Rotating before bounding: eight Pauli strings on two qubits

Each site has a spin ½ with Pauli matrices X, Y, Z, and a string is a product of these. Enclose the lowest eigenvalue E₀ of
  (a) H = −2Y₁ − 3Z₂ + 4X₁X₂ + 2Z₁X₂ − 2Y₁X₂ − 2X₁Z₂ − 3Z₁Z₂ + Z₁Y₂
  (b) H = 3Y₁ + 4Z₂ − 2X₁X₂ − 3Z₁X₂ + 2Y₁X₂ + 4X₁Z₂ + 4Z₁Z₂ − 3Z₁Y₂
  (c) H = −2Y₁ − 2Z₂ − 3X₁X₂ − 2Z₁X₂ − 2Y₁X₂ − 2X₁Z₂ + 2Z₁Z₂ + 3Z₁Y₂

Bounds, including intermediate ones, are rounded outwards (lower ones down, upper ones up). Percentages come from the rounded numbers as printed.

(a) A sum Σ aP of mutually anticommuting strings squares to Σ a², so it is at least −√(Σ a²). Splitting the terms into such groups,
  −2Y₁ − 2X₁Z₂ − 3Z₁Z₂ ≥ −√(4 + 4 + 9) = −√17
  4X₁X₂ + 2Z₁X₂ − 2Y₁X₂ − 3Z₂ ≥ −√(16 + 4 + 4 + 9) = −√33
  Z₁Y₂ ≥ −1
and E₀ ≥ −1 − √17 − √33 ≥ −10.8677.

A unitary U = exp(iθG/2) keeps the spectrum but changes this bound, so G and θ can be chosen to improve it. A string P that anticommutes with G becomes U†PU = cP + i·sPG, where c = cos θ and s = sin θ. G = Y₁ with c = 0.6, s = 0.8 sends
  4X₁X₂ → 2.4X₁X₂ − 3.2Z₁X₂, 2Z₁X₂ → 1.2Z₁X₂ + 1.6X₁X₂, −2X₁Z₂ → −1.2X₁Z₂ + 1.6Z₁Z₂, −3Z₁Z₂ → −1.8Z₁Z₂ − 2.4X₁Z₂, Z₁Y₂ → 0.6Z₁Y₂ + 0.8X₁Y₂
and gives H′ = −2Y₁ − 3Z₂ + 4X₁X₂ − 2Z₁X₂ − 2Y₁X₂ − 3.6X₁Z₂ − 0.2Z₁Z₂ + 0.6Z₁Y₂ + 0.8X₁Y₂.

Grouping again,
  −2Y₁ + 4X₁X₂ − 3.6X₁Z₂ + 0.8X₁Y₂ ≥ −5.797
  −2Z₁X₂ − 2Y₁X₂ − 3Z₂ ≥ −4.124
  −0.2Z₁Z₂ + 0.6Z₁Y₂ ≥ −0.633
so E₀ ≥ −10.554.

For an upper bound, use the original H and take the state (unnormalized, with Z = 1 on ↑):
  5|↑↑⟩ − i|↑↓⟩ + (1 + 2i)|↓↑⟩ + (−2 + 2i)|↓↓⟩ on sites 1 and 2, with ⟨Y₁⟩ = 16/39, ⟨Z₂⟩ = 7/13, ⟨X₁X₂⟩ = −8/13, ⟨X₁Z₂⟩ = 14/39, ⟨Y₁X₂⟩ = 22/39, ⟨Z₁X₂⟩ = −4/39, ⟨Z₁Y₂⟩ = −22/39, ⟨Z₁Z₂⟩ = 9/13
This gives ⟨H⟩ = −2·(16/39) − 3·(7/13) + 4·(−8/13) + 2·(−4/39) − 2·(22/39) − 2·(14/39) − 3·(9/13) − 22/39 = −374/39 ≤ −9.5897.

Hence −10.554 ≤ E₀ ≤ −9.5897, a gap of 10% of the trial energy's depth below the spectrum's mean (at 0). Numerically (uncertified) E₀ ≈ −9.6263, so the lower bound has 96% of the slack.

(b) Grouping the terms,
  3Y₁ + 4X₁Z₂ + 4Z₁Z₂ ≥ −√(9 + 16 + 16) = −√41
  −2X₁X₂ + 2Y₁X₂ ≥ −√(4 + 4) = −2√2
  −3Z₁X₂ + 4Z₂ − 3Z₁Y₂ ≥ −√(9 + 16 + 9) = −√34
and E₀ ≥ −2√2 − √34 − √41 ≥ −15.0626.

G = Z₁X₂ with c = 0.6, s = 0.8 sends
  3Y₁ → 1.8Y₁ − 2.4X₁X₂, 4Z₂ → 2.4Z₂ − 3.2Z₁Y₂, −2X₁X₂ → −1.2X₁X₂ − 1.6Y₁, 2Y₁X₂ → 1.2Y₁X₂ − 1.6X₁, 4Z₁Z₂ → 2.4Z₁Z₂ − 3.2Y₂, −3Z₁Y₂ → −1.8Z₁Y₂ − 2.4Z₂
and gives H′ = 0.2Y₁ − 3.6X₁X₂ − 5Z₁Y₂ − 3Z₁X₂ + 1.2Y₁X₂ − 1.6X₁ + 4X₁Z₂ + 2.4Z₁Z₂ − 3.2Y₂.
G = Y₂ with c = 0.6, s = −0.8 sends
  −3.6X₁X₂ → −2.16X₁X₂ − 2.88X₁Z₂, −3Z₁X₂ → −1.8Z₁X₂ − 2.4Z₁Z₂, 1.2Y₁X₂ → 0.72Y₁X₂ + 0.96Y₁Z₂, 4X₁Z₂ → 2.4X₁Z₂ − 3.2X₁X₂, 2.4Z₁Z₂ → 1.44Z₁Z₂ − 1.92Z₁X₂
and gives H″ = 0.2Y₁ − 5.36X₁X₂ − 0.48X₁Z₂ − 5Z₁Y₂ − 3.72Z₁X₂ − 0.96Z₁Z₂ + 0.72Y₁X₂ + 0.96Y₁Z₂ − 1.6X₁ − 3.2Y₂.

Grouping again,
  −1.6X₁ + 0.2Y₁ − 0.96Z₁Z₂ − 5Z₁Y₂ ≥ −5.341
  −5.36X₁X₂ − 3.72Z₁X₂ + 0.72Y₁X₂ − 3.2Y₂ ≥ −7.303
  −0.48X₁Z₂ + 0.96Y₁Z₂ ≥ −1.074
so E₀ ≥ −13.718.

For an upper bound, use the original H and take the state:
  (1 − i)|↑↑⟩ + 6|↑↓⟩ + (2 − 2i)|↓↓⟩ on sites 1 and 2, with ⟨Y₁⟩ = ⟨X₁Z₂⟩ = −12/23, ⟨Z₂⟩ = −21/23, ⟨X₁X₂⟩ = 4/23, ⟨Y₁X₂⟩ = 0, ⟨Z₁X₂⟩ = ⟨Z₁Y₂⟩ = 6/23, ⟨Z₁Z₂⟩ = −13/23
This gives ⟨H⟩ = 3·(−12/23) + 4·(−21/23) − 2·(4/23) − 3·(6/23) + 4·(−12/23) + 4·(−13/23) − 3·(6/23) = −264/23 ≤ −11.4782.

Hence −13.718 ≤ E₀ ≤ −11.4782, a gap of 20% of the trial energy's depth below the spectrum's mean (at 0). Numerically E₀ ≈ −11.5603, so the lower bound has 96% of the slack.

(c) Grouping the terms,
  −2Y₁ − 2Z₁X₂ + 2Z₁Z₂ + 3Z₁Y₂ ≥ −√(4 + 4 + 4 + 9) = −√21
  −3X₁X₂ − 2Y₁X₂ − 2Z₂ ≥ −√(9 + 4 + 4) = −√17
  −2X₁Z₂ ≥ −2
and E₀ ≥ −2 − √17 − √21 ≥ −10.7057.

G = Z₁X₂ with c = 0.6, s = −0.8 sends
  −2Y₁ → −1.2Y₁ − 1.6X₁X₂, −2Z₂ → −1.2Z₂ − 1.6Z₁Y₂, −3X₁X₂ → −1.8X₁X₂ + 2.4Y₁, −2Y₁X₂ → −1.2Y₁X₂ − 1.6X₁, 2Z₁Z₂ → 1.2Z₁Z₂ + 1.6Y₂, 3Z₁Y₂ → 1.8Z₁Y₂ − 2.4Z₂
and gives H′ = 1.2Y₁ − 3.4X₁X₂ − 3.6Z₂ + 0.2Z₁Y₂ − 2Z₁X₂ − 1.2Y₁X₂ − 1.6X₁ − 2X₁Z₂ + 1.2Z₁Z₂ + 1.6Y₂.

Grouping again,
  −1.6X₁ + 0.2Z₁Y₂ ≥ −1.613
  1.2Y₁ − 2X₁Z₂ + 1.2Z₁Z₂ ≥ −2.623
  −3.4X₁X₂ − 2Z₁X₂ − 1.2Y₁X₂ − 3.6Z₂ + 1.6Y₂ ≥ −5.703
so E₀ ≥ −9.939.

For an upper bound, use the original H and take the state:
  |↑↑⟩ + (1 − i)|↑↓⟩ + 2|↓↑⟩ + i|↓↓⟩ on sites 1 and 2, with ⟨Y₁⟩ = ⟨Z₂⟩ = ⟨Z₁X₂⟩ = 1/4, ⟨X₁X₂⟩ = 1/2, ⟨X₁Z₂⟩ = ⟨Y₁X₂⟩ = 3/4, ⟨Z₁Y₂⟩ = −3/4, ⟨Z₁Z₂⟩ = −1/2
This gives ⟨H⟩ = −2·(1/4) − 2·(1/4) − 3·(1/2) − 2·(1/4) − 2·(3/4) − 2·(3/4) + 2·(−1/2) + 3·(−3/4) = −37/4 = −9.25.

Hence −9.939 ≤ E₀ ≤ −9.25, a gap of 7.4% of the trial energy's depth below the spectrum's mean (at 0). Numerically E₀ ≈ −9.3137, so the lower bound has 91% of the slack.